Counting the levels of a Coulomb potential with an exponential well

In the continuum in three dimensions, H = −½∇² + V(r) in atomic units, with V(r) = −1/r − 2e^(−0.25r). For E = −0.02, −0.2 and −0.6, limit the number N(ℓ) of levels below E with angular momentum ℓ, and the total Σ(2ℓ + 1)N(ℓ).

Limits and their constants are rounded outwards to the digits shown (lower ones down, upper ones up), before being turned into whole counts. The tables' limits and the percentages come from the printed numbers.

In t = ln r, N(ℓ) counts the levels of −d²/dt² − q below −λ², where λ = ℓ + ½ and q = r²(E − V)/0.5. At E = −0.02, q = 2r − 0.04r² + 4r²e^(−0.25r), which peaks at r ≈ 9.4 and vanishes at 50.0. As q ≤ 48.98 ≤ 7.5², only ℓ ≤ 6 can count (Hardy). Each nodal interval needs its own share of ∫q₊^p dt, where q₊ = max(q, 0) (Bargmann for p = 1, otherwise Glaser–Martin–Grosse–Thirring):
∫q₊ dt ≈ 113.997, times 1/2, gives N ≤ 56.999/λ
∫q₊² dt ≈ 3925.9, times 3/16, gives N ≤ 736.2/λ³
∫q₊⁴ dt ≈ 6470000, times 945/8192, gives N ≤ 746400/λ⁷
∫√q₊ dt ≈ 23.432, times 2/π, gives N ≤ 14.92, as V is monotonic (Calogero–Cohn)
Solvable wells in t, with y ∝ r^b, give both limits. Morse's c + A(2y − y²) has ⌈(√A − √(λ² − c))/|b| − ½⌉ levels. Pöschl and Teller's c + Ay/(1 + y)² has ⌈(√(A + b²/4) − 2√(λ² − c))/b − ½⌉ levels. A negative count means none. Interval arithmetic proves:
(a) Aimed at ℓ = 4, y = r/10 allows q ≥ −6.36 + 55(2y − y²), so N ≥ ⌈6.916 − √(λ² + 6.36)⌉.
(b) Aimed at ℓ = 0, y = r/13 allows q ≥ −1.59 + 44(2y − y²), so N ≥ ⌈6.133 − √(λ² + 1.59)⌉.
(c) Aimed at ℓ = 0, y = (r/9.9)^(3/2) allows q ≤ 0.05 + 200y/(1 + y)², so N ≤ ⌈8.942 − 4√(λ² − 0.05)/3⌉.
The table has the three integral limits that depend on λ, which are to be rounded down, and the lettered ones, which are to be rounded up. Then come the range that all the limits prove, Calogero and Cohn's included, and the true N from a validated node count.
ℓ | p=1 | p=2 | p=4 | (a) | (b) | (c) | proved | N
0 | 113.998 | 5890 | 95600000 | 4.34 | 4.77 | 8.35 | 5–9 | 7
1 | 37.9994 | 219 | 43700 | 3.98 | 4.17 | 6.97 | 5–7 | 6
2 | 22.8 | 47.2 | 1230 | 3.36 | 3.33 | 5.63 | 4–6 | 5
3 | 16.3 | 17.2 | 117 | 2.60 | 2.41 | 4.29 | 3–5 | 4
4 | 12.7 | 8.08 | 19.98 | 1.75 | 1.45 | 2.95 | 2–3 | 3
5 | 10.4 | 4.43 | 4.91 | 0.86 | 0.49 | 1.62 | 1–2 | 2
6 | 8.77 | 2.69 | 1.53 | −0.06 | −0.49 | 0.29 | 0–1 | 1
The total, 140, is bracketed by 5 + 15 + 20 + 21 + 18 + 11 = 90 and 9 + 21 + 30 + 35 + 27 + 22 + 13 = 157. For ℓ ≤ 6, Bargmann alone allows 768, and all the integrals 353. Numerically, as λ rises from ½, N drops at λ ≈ 1.131, 2.313, 3.341, 4.230, 5.014, 5.783 and 6.594. These have Σλ ≈ 28.406 and Σλ³ ≈ 732.97, which are 50% and 99.6% of their Lieb–Thirring limits, 56.999 and 736.2.

At E = −0.2, q = 2r − 0.4r² + 4r²e^(−0.25r), which peaks at r ≈ 5.9 and vanishes at 11.5. As q ≤ 29.74 ≤ 5.5², only ℓ ≤ 4 can count. The integrals are about 46.559, 946.63, 585960 and 13.332, so N ≤ 23.28/λ, 177.5/λ³, 67600/λ⁷ and 8.49.
(a) Aimed at ℓ = 3, y = r/5.9 allows q ≥ −10.94 + 40(2y − y²), so N ≥ ⌈5.824 − √(λ² + 10.94)⌉.
(b) Aimed at ℓ = 0, y = (r/6.3)^(5/4) allows q ≥ −0.81 + 29(2y − y²), so N ≥ ⌈3.808 − 4√(λ² + 0.81)/5⌉.
(c) Aimed at ℓ = 3, y = (r/5.3)³ allows q ≤ 7.16 + 104y/(1 + y)², so N ≤ ⌈2.936 − 2√(λ² − 7.16)/3⌉ for λ² > 7.16.
(d) Aimed at ℓ = 0, y = r/10 allows q ≤ 40(2y − y²), so N ≤ ⌈5.825 − λ⌉.
ℓ | p=1 | p=2 | p=4 | (a) | (b) | (c) | (d) | proved | N
0 | 46.6 | 1420 | 8660000 | 2.47 | 2.98 | none | 5.33 | 3–6 | 4
1 | 15.6 | 52.6 | 3960 | 2.19 | 2.40 | none | 4.33 | 3–5 | 3
2 | 9.32 | 11.4 | 111 | 1.67 | 1.68 | none | 3.33 | 2–4 | 2
3 | 6.66 | 4.14 | 10.6 | 1.008 | 0.91 | 1.44 | 2.33 | 2 | 2
4 | 5.18 | 1.95 | 1.81 | 0.23 | 0.13 | 0.53 | 1.33 | 1 | 1
The total, 46, is bracketed by 3 + 9 + 10 + 14 + 9 = 45 and 6 + 15 + 20 + 14 + 9 = 64.

At E = −0.6, q = 2r − 1.2r² + 4r²e^(−0.25r), which peaks at r ≈ 3.5 and vanishes at 6.09. As q ≤ 12.74 ≤ 4.5², only ℓ ≤ 3 can count. The integrals are about 18.7065, 158.36, 17694 and 8.5007, so N ≤ 9.354/λ, 29.70/λ³, 2042/λ⁷ and 5.42.
(a) Aimed at ℓ = 0, y = (r/3.5)^(5/4) allows q ≥ −0.58 + 12(2y − y²), so N ≥ ⌈2.271 − 4√(λ² + 0.58)/5⌉.
(b) Aimed at ℓ = 2, y = (r/3.3)³ allows q ≤ 3.45 + 38.8y/(1 + y)², so N ≤ ⌈1.636 − 2√(λ² − 3.45)/3⌉ for λ² > 3.45.
(c) Aimed at ℓ = 0, y = r/3.3 allows q ≤ 13(2y − y²), so N ≤ ⌈3.106 − λ⌉.
ℓ | p=1 | p=2 | p=4 | (a) | (b) | (c) | proved | N
0 | 18.8 | 238 | 262000 | 1.54 | none | 2.61 | 2–3 | 2
1 | 6.24 | 8.80 | 120 | 0.92 | none | 1.61 | 1–2 | 2
2 | 3.75 | 1.91 | 3.35 | 0.18 | 0.53 | 0.61 | 1 | 1
3 | 2.68 | 0.70 | 0.32 | −0.60 | −0.34 | −0.39 | 0 | 0
The total, 13, is bracketed by 2 + 3 + 5 = 10 and 3 + 6 + 5 = 14.